Building the Kantorovich potential of three electrons on 9 sites of a square lattice

A finite lattice model has three electrons, at most one per site. The sites are A (1,0), B (3,0), C (1,1), D (2,1), E (0,2), F (1,2), G (2,2), H (0,3), J (2,3):

    A   B
    C D
  E F G
  H   J

The Coulomb pair energy 100/r is rounded to w = 100, 71, 50, 45, 35, 32, 28, 24 at squared distances r² = 1, 2, 4, 5, 8, 10, 13, 18. The mean occupations are ρ = A 0.8, B 0.2, C 0.4, D 0.6, E 0.2, F 0.2, G 0.3, H 0.1, J 0.2. A plan is a mixture of configurations (lists of occupied sites) with these means, and V is the least mean repulsion of any plan. No quantum state with these occupations has less.

The pair energies are
   B   C   D  E   F   G   H   J
A 50 100  71 45  50  45  32  32
B     45  71 28  35  45  24  32
C        100 71 100  71  45  45
D            45  71 100  35  50
E               100  50 100  45
F                   100  71  71
G                        45 100
H                            50

Given any potential u on the sites, call a configuration's repulsion minus its sum of u its net energy. If c is the lowest of the 84 net energies, averaging gives V ≥ c + Σ u_i ρ_i. Start from the Fermi–Amaldi potential, 2/3 of Σ_{j≠i} w_ij ρ_j, rounded: u = A 90, B 90, C 145, D 118, E 101, F 134, G 125, H 85, J 92. The lowest is BCH, with c = 114 − 90 − 145 − 85 = −206, so V ≥ −206 + 330.2 = 124.2.

If every lowest configuration has at most k electrons in a set S, but ρ(S) > k, raising u on S by δ gains δ(ρ(S) − k), until a fuller configuration ties. Each step scans many sets for an S with a large gain. It lists the configurations that are lowest, then one that ties with them soonest and its present net energy.
1. S = ACD has ρ = 1.8 but gets 1 from BCH. CDH has 2 there, at 180 − 145 − 118 − 85 = −168, so δ = 38. Now u = (128, 90, 183, 156, 101, 134, 125, 85, 92), c = −244, V ≥ 154.6.
2. S = AEF has ρ = 1.2 but gets none from BCH, CDH. ADF has 2 there, at 192 − 128 − 156 − 134 = −226, so δ = 18/2 = 9. Now u = (137, 90, 183, 156, 110, 143, 125, 85, 92), c = −244, V ≥ 165.4.
3. S = ACG has ρ = 1.5 but gets 1 from ADF, BCH, CDH. BCG has 2 there, at 161 − 90 − 183 − 125 = −237, so δ = 7. Now u = (144, 90, 190, 156, 110, 143, 132, 85, 92), c = −251, V ≥ 168.9.
4. S = ABDGJ has ρ = 2.1 but gets at most 2 from ADF, BCG, BCH, CDH. ADJ has 3 there, at 153 − 144 − 156 − 92 = −239, so δ = 12. Now u = (156, 102, 190, 168, 110, 143, 144, 85, 104), c = −275, V ≥ 170.1.
5. S = EH has ρ = 0.3 but gets none from ADF, ADJ, BCG. ADE has 1 there, at 161 − 156 − 168 − 110 = −273, so δ = 2. Now u = (156, 102, 190, 168, 112, 143, 144, 87, 104), c = −275, V ≥ 170.7.
6. S = ACH has ρ = 1.3 but gets 1 from ADE, ADF, ADJ, BCG. ACG has 2 there, at 216 − 156 − 190 − 144 = −274, so δ = 1. Now u = (157, 102, 191, 168, 112, 143, 144, 88, 104), c = −276, V ≥ 171.
7. S = H has ρ = 0.1 but gets none from ACG, ADE, ADF, ADJ, BCG. ADH has 1 there, at 138 − 157 − 168 − 88 = −275, so δ = 1. Now u = (157, 102, 191, 168, 112, 143, 144, 89, 104), c = −276, V ≥ 171.1.
8. S = CEFHJ has ρ = 1.1 but gets 1 from ACG, ADE, ADF, ADH, ADJ, BCG. ACJ has 2 there, at 177 − 157 − 191 − 104 = −275, so δ = 1. Now u = (157, 102, 192, 168, 113, 144, 144, 90, 105), c = −277, V ≥ 171.2.

The lowest configurations can now be mixed into ρ, and such a plan attains the bound:
probability | configuration | repulsion | sum of u
0.2 | ADE | 71 + 45 + 45 = 161 | 438
0.2 | ADF | 71 + 50 + 71 = 192 | 469
0.2 | BCG | 45 + 45 + 71 = 161 | 438
0.1 | ACG | 100 + 45 + 71 = 216 | 493
0.1 | ACJ | 100 + 32 + 45 = 177 | 454
0.1 | ADH | 71 + 32 + 35 = 138 | 415
0.1 | ADJ | 71 + 32 + 50 = 153 | 430
Hence V = 0.2·161 + 0.2·192 + 0.2·161 + 0.1·216 + 0.1·177 + 0.1·138 + 0.1·153 = 171.2, which is 76.69 below the mean field, Σ_{i<j} w_ij ρ_i ρ_j = 247.89. Relative to that 76.69, the gap was 61% initially, 7.6% after step 2, 1.4% after step 4, 0.26% after step 6 and 0.13% after step 7.